Three-spin clusters in a Heisenberg magnet on the infinite square lattice with pendant sites

Site i has spin sᵢ and spin vector Sᵢ (ħ = 1), for which its name also stands. Letters name the sites of a cell, subscripts give the cell's coordinates, and H is the sum of h over all translations. Enclose the ground-state energy per cell, e₀, for
  (a) h = a₀₀·a₁₀ + a₀₀·a₀₁ + 4a₀₀·b₀₀, with all spins 1/2
  (b) h = a₀₀·a₁₀ + a₀₀·a₀₁ + 6a₀₀·b₀₀, with all spins 1/2

Bounds are rounded outwards (lower ones down, upper ones up). Percentages come from the rounded numbers as printed.

(a) Giving each term its own lowest eigenvalue, e₀ ≥ −9/2. On the doublets of three spins ½, the swaps 2Sᵢ·Sⱼ + ½ act as reflections in mirrors 60° apart. So a cluster with couplings u, v, w has the levels −(u + v + w)/4 ± R/2, with R² = u² + v² + w² − uv − uw − vw, and a quartet at (u + v + w)/4. Translates of a term count as the same term. Split h into these parts:
  2a₀₀·b₀₀ + a₀₀·a₁₀ has R² = 4 + 1 − 2 = 3, minimum −3/4 − √3/2
  2a₀₀·b₀₀ + a₀₀·a₀₁ has R² = 3, minimum −3/4 − √3/2
The shared terms add up: 2 + 2 = 4 for a₀₀·b₀₀. So e₀ ≥ −3/2 − √3 ≥ −3.2321.

For an upper bound, take the state, repeated in every cell, with
  the singlet a₀₀·b₀₀ = −3/4
A bond between separate factors of the state gives ⟨Sᵢᶻ⟩⟨Sⱼᶻ⟩. This gives ⟨h⟩ = 4·(−3/4) = −3.

Hence −3.2321 ≤ e₀ ≤ −3, a gap of 7.7% of the trial energy's depth below the spectrum's mean (at 0).

(b) Term by term, e₀ ≥ −6. Split h into these parts:
  3a₀₀·b₀₀ + a₀₀·a₁₀ has R² = 9 + 1 − 3 = 7, minimum −1 − √7/2
  3a₀₀·b₀₀ + a₀₀·a₀₁ has R² = 7, minimum −1 − √7/2
Here 3 + 3 = 6 for a₀₀·b₀₀. So e₀ ≥ −2 − √7 ≥ −4.6458.

For an upper bound, take the state, repeated in every cell, with
  the singlet a₀₀·b₀₀ = −3/4
This gives ⟨h⟩ = 6·(−3/4) = −9/2 = −4.5.

Hence −4.6458 ≤ e₀ ≤ −4.5, a gap of 3.2% of the trial energy's depth below the spectrum's mean (at 0).